Power iteration with two-sided bounds for the spin-1/2 XXZ model on a graph of six sites and nine bonds

The bonds ⟨ij⟩ are 1–2, 1–3, 1–4, 2–4, 2–5, 3–5, 3–6, 4–5, 5–6. H = Σ J [Δ SᵢᶻSⱼᶻ − SᵢˣSⱼˣ − SᵢʸSⱼʸ], in the sector whose total Sᶻ is N below its maximum. Enclose the lowest eigenvalue E₀ for
  (a) N = 3; J = 4; Δ = 1
  (b) N = 3; J = 4; Δ = −1/2
  (c) N = 3; J = 8 on 3–6, 4 on 1–2, 1–4, 2–4 and 16 elsewhere; Δ = 1

Bounds are rounded outwards (lower ones down, upper ones up). Percentages come from the rounded numbers as printed.

(a) No off-diagonal element is positive, so by Perron–Frobenius some ground state is nonnegative and has every symmetry. Up to the site permutation (2 4), and flipping all spins, the amplitudes (with their weights) are ψ₁ on ↓↓↓↑↑↑ (4), ψ₂ on ↓↓↑↓↑↑ (2), ψ₃ on ↓↓↑↑↓↑ (4), ψ₄ on ↓↓↑↑↑↓ (4), ψ₅ on ↓↑↓↑↓↑ (2), ψ₆ on ↓↑↓↑↑↓ (2), ψ₇ on ↓↑↑↑↓↓ (2). The weight w counts the configurations that share an amplitude. H is symmetric for the squared norm Σ wψ², and ⟨H⟩ = Σ wψ(Hψ)/Σ wψ². On the amplitudes, H acts as
  (Hψ)₁ = −3ψ₁ − 2ψ₃ − 2ψ₄ − 2ψ₅ − 2ψ₇
  (Hψ)₂ = 3ψ₂ − 4ψ₃ − 2ψ₇
  (Hψ)₃ = −2ψ₁ − 2ψ₂ − 5ψ₃ − 4ψ₄ − 2ψ₆
  (Hψ)₄ = −2ψ₁ − 4ψ₃ − 5ψ₄ − 2ψ₅ − 2ψ₇
  (Hψ)₅ = −4ψ₁ − 4ψ₄ − 3ψ₅ − 2ψ₆ − 2ψ₇
  (Hψ)₆ = −4ψ₃ − 2ψ₅ + ψ₆ − 2ψ₇
  (Hψ)₇ = −4ψ₁ − 2ψ₂ − 4ψ₄ − 2ψ₅ − 2ψ₆ − 5ψ₇

For any positive ψ, E₀ lies between the least and the greatest ratio Hψ/ψ (Collatz–Wielandt), taken entry by entry. A well-chosen constant minus H amplifies the ground state. Apply 3 − H repeatedly, removing common factors. Each row gives valid bounds, rounded outwards, with the first entry that sets each, and the best are kept:
ψ | Hψ | least ratio | greatest ratio
(1, 1, 1, 1, 1, 1, 1) | (−11, −3, −15, −15, −15, −7, −19) | −19.0000 (ψ₇) | −3.0000 (ψ₂)
(7, 3, 9, 9, 9, 5, 11) | (−97, −49, −111, −135, −123, −71, −153) | −16.3334 (ψ₂) | −12.3333 (ψ₃)
(59, 29, 69, 81, 75, 43, 93) | (−813, −375, −931, −1135, −1057, −569, −1319) | −14.1828 (ψ₇) | −12.9310 (ψ₂)
(495, 231, 569, 689, 641, 349, 799) | (−6881, −3181, −7751, −9591, −8955, −4807, −11173) | −13.9838 (ψ₇) | −13.6221 (ψ₃)
The last ψ has ⟨H⟩ = −91858124/6622916 ≤ −13.8697.

Hence −13.9838 ≤ E₀ ≤ −13.8697, a gap of 1.3% of the trial energy's depth below the best unsymmetrized configuration (at −5). Numerically (uncertified) E₀ ≈ −13.8718, so the lower bound has 98% of the slack.

(b) Now
  (Hψ)₁ = −(3/2)ψ₁ − 2ψ₃ − 2ψ₄ − 2ψ₅ − 2ψ₇
  (Hψ)₂ = −(3/2)ψ₂ − 4ψ₃ − 2ψ₇
  (Hψ)₃ = −2ψ₁ − 2ψ₂ − (1/2)ψ₃ − 4ψ₄ − 2ψ₆
  (Hψ)₄ = −2ψ₁ − 4ψ₃ − (1/2)ψ₄ − 2ψ₅ − 2ψ₇
  (Hψ)₅ = −4ψ₁ − 4ψ₄ + (3/2)ψ₅ − 2ψ₆ − 2ψ₇
  (Hψ)₆ = −4ψ₃ − 2ψ₅ − (1/2)ψ₆ − 2ψ₇
  (Hψ)₇ = −4ψ₁ − 2ψ₂ − 4ψ₄ − 2ψ₅ − 2ψ₆ + (5/2)ψ₇

Apply 4 − H repeatedly:
ψ | Hψ | least ratio | greatest ratio
(1, 1, 1, 1, 1, 1, 1) | (−19/2, −15/2, −21/2, −21/2, −21/2, −17/2, −23/2) | −11.5000 (ψ₇) | −7.5000 (ψ₂)
(27, 23, 29, 29, 29, 25, 31) | (−553/2, −425/2, −561/2, −609/2, −585/2, −497/2, −601/2) | −10.5000 (ψ₄) | −9.2391 (ψ₂)
(769, 609, 793, 841, 817, 697, 849) | (−15507/2, −11567/2, −15821/2, −16925/2, −16613/2, −13705/2, −17127/2) | −10.1671 (ψ₅) | −9.4967 (ψ₂)
The last ψ has ⟨H⟩ = −122120054/12199924 ≤ −10.0099.

Hence −10.1671 ≤ E₀ ≤ −10.0099, a gap of 1.8% of the trial energy's depth below the best unsymmetrized configuration (at −3/2). Numerically E₀ ≈ −10.0130, so the lower bound has 98% of the slack.

(c) Now
  (Hψ)₁ = −ψ₁ − 8ψ₃ − 4ψ₄ − 8ψ₅ − 2ψ₇
  (Hψ)₂ = ψ₂ − 16ψ₃ − 8ψ₇
  (Hψ)₃ = −8ψ₁ − 8ψ₂ − 13ψ₃ − 16ψ₄ − 2ψ₆
  (Hψ)₄ = −4ψ₁ − 16ψ₃ − 9ψ₄ − 2ψ₅ − 8ψ₇
  (Hψ)₅ = −16ψ₁ − 4ψ₄ − 7ψ₅ − 8ψ₆ − 4ψ₇
  (Hψ)₆ = −4ψ₃ − 8ψ₅ + 5ψ₆ − 8ψ₇
  (Hψ)₇ = −4ψ₁ − 8ψ₂ − 16ψ₄ − 4ψ₅ − 8ψ₆ − 15ψ₇

Apply 13 − H repeatedly:
ψ | Hψ | least ratio | greatest ratio
(1, 1, 1, 1, 1, 1, 1) | (−23, −23, −47, −39, −39, −15, −55) | −55.0000 (ψ₇) | −15.0000 (ψ₆)
(9, 9, 15, 13, 13, 7, 17) | (−319, −367, −561, −555, −411, −265, −679) | −42.6924 (ψ₄) | −31.6153 (ψ₅)
(109, 121, 189, 181, 145, 89, 225) | (−3955, −4703, −7371, −7179, −5095, −3271, −8967) | −39.8534 (ψ₇) | −35.1379 (ψ₅)
The last ψ has ⟨H⟩ = −19727516/509876 ≤ −38.6908.

Hence −39.8534 ≤ E₀ ≤ −38.6908, a gap of 4.9% of the trial energy's depth below the best unsymmetrized configuration (at −15). Numerically E₀ ≈ −38.7777, so the lower bound has 93% of the slack.